Building the Kantorovich potential of five atoms on 9 sites of a triangular lattice

A finite lattice model has five atoms, at most one per site. Along two unit vectors at 60°, the sites are A (1,0), B (2,0), C (3,0), D (1,1), E (2,1), F (3,1), G (0,2), H (1,2), J (2,2):

  A B C
   D E F
  G H J

The soft-core pair energy 100/(1 + r⁶/27) is rounded to w = 96, 50, 30, 7 at squared distances r² = 1, 3, 4, 7. The mean occupations are ρ = A 0.8, B 0.8, C 0.8, D 0.5, E 0.5, F 0.5, G 0.4, H 0.4, J 0.3. A plan is a mixture of configurations (lists of occupied sites) with these means, and V is the least mean repulsion of any plan. No quantum state with these occupations has less.

The pair energies are
   B  C  D  E  F  G  H  J
A 96 30 96 50  7 50 30  7
B    96 96 96 50 30 50 30
C       50 96 96  7 30 50
D          96 30 96 96 50
E             96 50 96 96
F                 7 50 96
G                   96 30
H                      96

Given any potential u on the sites, call a configuration's repulsion minus its sum of u its net energy. If c is the lowest of the 126 net energies, averaging gives V ≥ c + Σ u_i ρ_i. Start from the Fermi–Amaldi potential, 4/5 of Σ_{j≠i} w_ij ρ_j, rounded: u = A 169, B 252, C 201, D 279, E 301, F 190, G 155, H 221, J 193. The lowest is ABFGJ, with c = 403 − 169 − 252 − 190 − 155 − 193 = −556, so V ≥ −556 + 1090.9 = 534.9.

If every lowest configuration has at most k atoms in a set S, but ρ(S) > k, raising u on S by δ gains δ(ρ(S) − k), until a fuller configuration ties. Each step scans many sets for an S with a large gain. It lists the configurations that are lowest, then one that ties with them soonest and its present net energy. A site written twice counts double, and is raised by 2δ.
1. S = BEH has ρ = 1.7 but gets 1 from ABFGJ. ABEFG has 2 there, at 532 − 169 − 252 − 301 − 190 − 155 = −535, so δ = 21. Now u = (169, 273, 201, 279, 322, 190, 155, 242, 193), c = −577, V ≥ 549.6.
2. S = ABCDE has ρ = 3.4 but gets at most 3 from ABEFG, ABEGJ, ABFGJ. ACDEH has 4 there, at 670 − 169 − 201 − 279 − 322 − 242 = −543, so δ = 34. Now u = (203, 307, 235, 313, 356, 190, 155, 242, 193), c = −679, V ≥ 563.2.
3. S = ABCDFGHJ has ρ = 4.5 but gets 4 from ABEFG, ABEGJ, ACDEH, ACDEJ. ACDFH has 5 there, at 515 − 203 − 235 − 313 − 190 − 242 = −668, so δ = 11. Now u = (214, 318, 246, 324, 356, 201, 166, 253, 204), c = −723, V ≥ 568.7.
4. S = BCF has ρ = 2.1 but gets at most 2 from ABEFG, ABEGJ, ACDEH, ACDEJ, ACDFH, BCDGJ. BCDFH has 3 there, at 644 − 318 − 246 − 324 − 201 − 253 = −698, so δ = 25. Now u = (214, 343, 271, 324, 356, 226, 166, 253, 204), c = −773, V ≥ 571.2.
5. S = ABCDEFJ has ρ = 4.2 but gets 4 from ABEFG, ACDFH, BCDFH, BCDGJ. ABCDJ has 5 there, at 601 − 214 − 343 − 271 − 324 − 204 = −755, so δ = 18. Now u = (232, 361, 289, 342, 374, 244, 166, 253, 222), c = −845, V ≥ 574.8.
6. S = CE has ρ = 1.3 but gets 1 from ABCDJ, ABEFG, ACDFH, BCDFH, BCDGJ. ABCEH has 2 there, at 670 − 232 − 361 − 289 − 374 − 253 = −839, so δ = 6. Now u = (232, 361, 295, 342, 380, 244, 166, 253, 222), c = −851, V ≥ 576.6.
7. S = CEFJ has ρ = 2.1 but gets 2 from ABCDJ, ABCEH, ABEFG, ACDFH, BCDFH, BCDGJ. ACDEJ has 3 there, at 621 − 232 − 295 − 342 − 380 − 222 = −850, so δ = 1. Now u = (232, 361, 296, 342, 381, 245, 166, 253, 223), c = −853, V ≥ 576.7.
8. S = ABCCFG has ρ = 4.1 but gets at most 4 from ABCDJ, ABCEH, ABEFG, ACDEJ, ACDFH, BCDFH, BCDGJ. ABCFH has 5 there, at 535 − 232 − 361 − 296 − 245 − 253 = −852, so δ = 1. Now u = (233, 362, 298, 342, 381, 246, 167, 253, 223), c = −857, V ≥ 576.8.
9. S = CEFJ has ρ = 2.1 but gets 2 from ABCDJ, ABCEH, ABCFH, ABCGJ, ABEFG, ACDFH, BCDFG, BCDFH, BCDGJ. ACDEJ has 3 there, at 621 − 233 − 298 − 342 − 381 − 223 = −856, so δ = 1. Now u = (233, 362, 299, 342, 382, 247, 167, 253, 224), c = −859, V ≥ 576.9.

The lowest configurations can now be mixed into ρ, and such a plan attains the bound:
probability | configuration | repulsion | sum of u
0.2 | ABCEH | 96 + 30 + 50 + 30 + 96 + 96 + 50 + 96 + 30 + 96 = 670 | 1529
0.2 | ABEFG | 96 + 50 + 7 + 50 + 96 + 50 + 30 + 96 + 50 + 7 = 532 | 1391
0.1 | ABCDJ | 96 + 30 + 96 + 7 + 96 + 96 + 30 + 50 + 50 + 50 = 601 | 1460
0.1 | ABCFH | 96 + 30 + 7 + 30 + 96 + 50 + 50 + 96 + 30 + 50 = 535 | 1394
0.1 | ACDEJ | 30 + 96 + 50 + 7 + 50 + 96 + 50 + 96 + 50 + 96 = 621 | 1480
0.1 | ACDFH | 30 + 96 + 7 + 30 + 50 + 96 + 30 + 30 + 96 + 50 = 515 | 1374
0.1 | BCDFG | 96 + 96 + 50 + 30 + 50 + 96 + 7 + 30 + 96 + 7 = 558 | 1417
0.1 | BCDGJ | 96 + 96 + 30 + 30 + 50 + 7 + 50 + 96 + 50 + 30 = 535 | 1394
Hence V = 0.2·670 + 0.2·532 + 0.1·601 + 0.1·535 + 0.1·621 + 0.1·515 + 0.1·558 + 0.1·535 = 576.9, which is 105.18 below the mean field, Σ_{i<j} w_ij ρ_i ρ_j = 682.08. Relative to that 105.18, the gap was 40% initially, 13% after step 2, 2.0% after step 5, 0.19% after step 7 and 0.095% after step 8.